32 + 6 unequal charges on the sphere S³ with the Riesz repulsion 1/r²

38 classical particles lie on the unit sphere in ℝ⁴: 32 of kind A with charge q = 1 and 6 of kind B with charge q = 10. A pair at chord distance r has the energy qq′ times 1/r². Enclose the lowest total energy E₀.

Bounds are rounded outwards (lower ones down, upper ones up). Unless stated otherwise, gaps come from the printed bounds.

With t = x·y = 1 − r²/2, two unit charges have f(t) = 1/(2 − 2t). The zonal polynomials of S³ are P₁ = t, P₂ = (4t² − 1)/3, P₃ = 2t³ − t, P₄ = (16t⁴ − 12t² + 1)/5, … By the addition theorem, Σ_ij z_i z_j P_k(t_ij) ≥ 0 for any weights z.

First take z = q. Then any h = Σ c_k P_k ≤ f with c₁, c₂, … ≥ 0 gives E₀ ≥ [8464c₀ − 632h(1)]/2, as Σq = 92 and Σq² = 632. That is the Delsarte–Yudin problem for M = 1058/79 ≈ 13.392 equal particles. If their low multipoles vanished, a particle's partners would have Σ t^j = M⟨t^j⟩ − 1, with the uniform average ⟨t^j⟩, that is −1, 2.3481, −1, 0.6741, … The best h of degree m touches f at the nodes t of their Gauss or Radau rule, with weights w, and proves 316 Σ w f. The table uses the unrounded t and w.
m | t (w) | f(t) | lower bound
1 | −0.081 (12.39) | 0.4627 | 1811
2 | −1 (2.21), 0.118 (10.19) | 0.2500, 0.5671 | 1999
3 | −0.618 (4.81), 0.260 (7.58) | 0.3091, 0.6758 | 2088

A single h touches f at the same t for all pairs, whatever their charges. Instead give pairs of the kinds a and b their own h_ab = c_ab + Σ G_k[a, b] P_k ≤ f. If the matrices G_k are positive semidefinite, each multipole term T_k = ½ Σ_ij q_i q_j G_k[a_i, a_j] P_k(t_ij) is nonnegative, and E is a constant plus Σ_pairs qq′(f − h_ab) + Σ T_k. A certificate of degree 4, checked in interval arithmetic, is
h_AA = 0.7039 + 1.033 P₁ + 0.989 P₂ + 0.8 P₃ + 0.39 P₄
h_AB = 0.671 + 0.795 P₁ + 0.584 P₂ + 0.295 P₃ + 0.07 P₄
h_BB = 0.6123 + 0.612 P₁ + 0.345 P₂ + 0.109 P₃ + 0.013 P₄
The G_k pass an exact positivity test, with determinants 0.00017, 0.00015, 0.00018, 0.00017. The constant is qq′c_ab for each pair, less ½q² Σ_k G_k[a, a] for each particle:
E₀ ≥ 496 × 0.7039 + 1920 × 0.671 + 1500 × 0.6123 − 16 × 3.212 − 300 × 1.079 = 2180.8124.

Semidefinite programs give the best certificates. The middle columns are the dual optimum's nearest shell with at least 0.05 partners, as t (partners), and are uncertified.
degree | A around A | A around B | B around B | lower bound | seconds
1 | 0.048 (31) | −0.051 (32) | −0.16 (5) | 1820 | 0.07
2 | 0.316 (26.65) | 0.164 (24.66) | −0.022 (4.5) | 2021 | 0.1
4 | 0.655 (11.9) | 0.349 (18.11) | 0.021 (3.89) | 2182.2 | 0.2
5 | 0.705 (8.55) | 0.388 (17.69) | −0.0005 (3.78) | 2203.7 | 0.2
7 | 0.746 (5.41) | 0.448 (15.93) | 0.018 (2.72) | 2224.57 | 0.3
12 | 0.744 (5.37) | 0.454 (15.52) | 0.028 (2.64) | 2225.42 | 0.7
20 | 0.744 (5.37) | 0.454 (15.52) | 0.028 (2.64) | 2225.42 | 1.1

The best of 800 numerical descents has its nearest pairs in these ranges (up to four in a row).
pairs | t (partners) | energy of all such pairs
A around A | 0.82 to −0.92 (31) | 365.14
A around B | 0.53 to 0.25 (14.83), 0.11 to 0.09 (1), 0.03 (0.17), −0.04 to −0.42 (8.17) | 1203.69
B around B | 0.07 to 0.03 (2.67), −0.32 to −0.42 (2), −0.94 (0.33) | 661.01
So 2225.42 ≤ E₀ ≤ 2229.84. Relative to the correlation energy (the 1686 saved over random positions), the gap is 8.4% with a single h of degree 3, and with matrices 24% at degree 1, 12% at 2, 2.8% at 4, 1.6% at 5, 0.31% at 7, 0.26% at 12 and 0.26% at 20.

From unrounded values, the last gap comes from f − h on AB pairs (27%), f − h on AA pairs (20%), T₇ (11%), T₈ (9%) and other terms, each no larger (33% in all). In the degree-20 certificate, the top eigenvectors of G₁, G₂, …, times the charges, weight a B 7.04, 5.03, 2.95, 1.01, −0.58, −1.61, −1.77, −0.67 times as much as an A, against the charge ratio 10.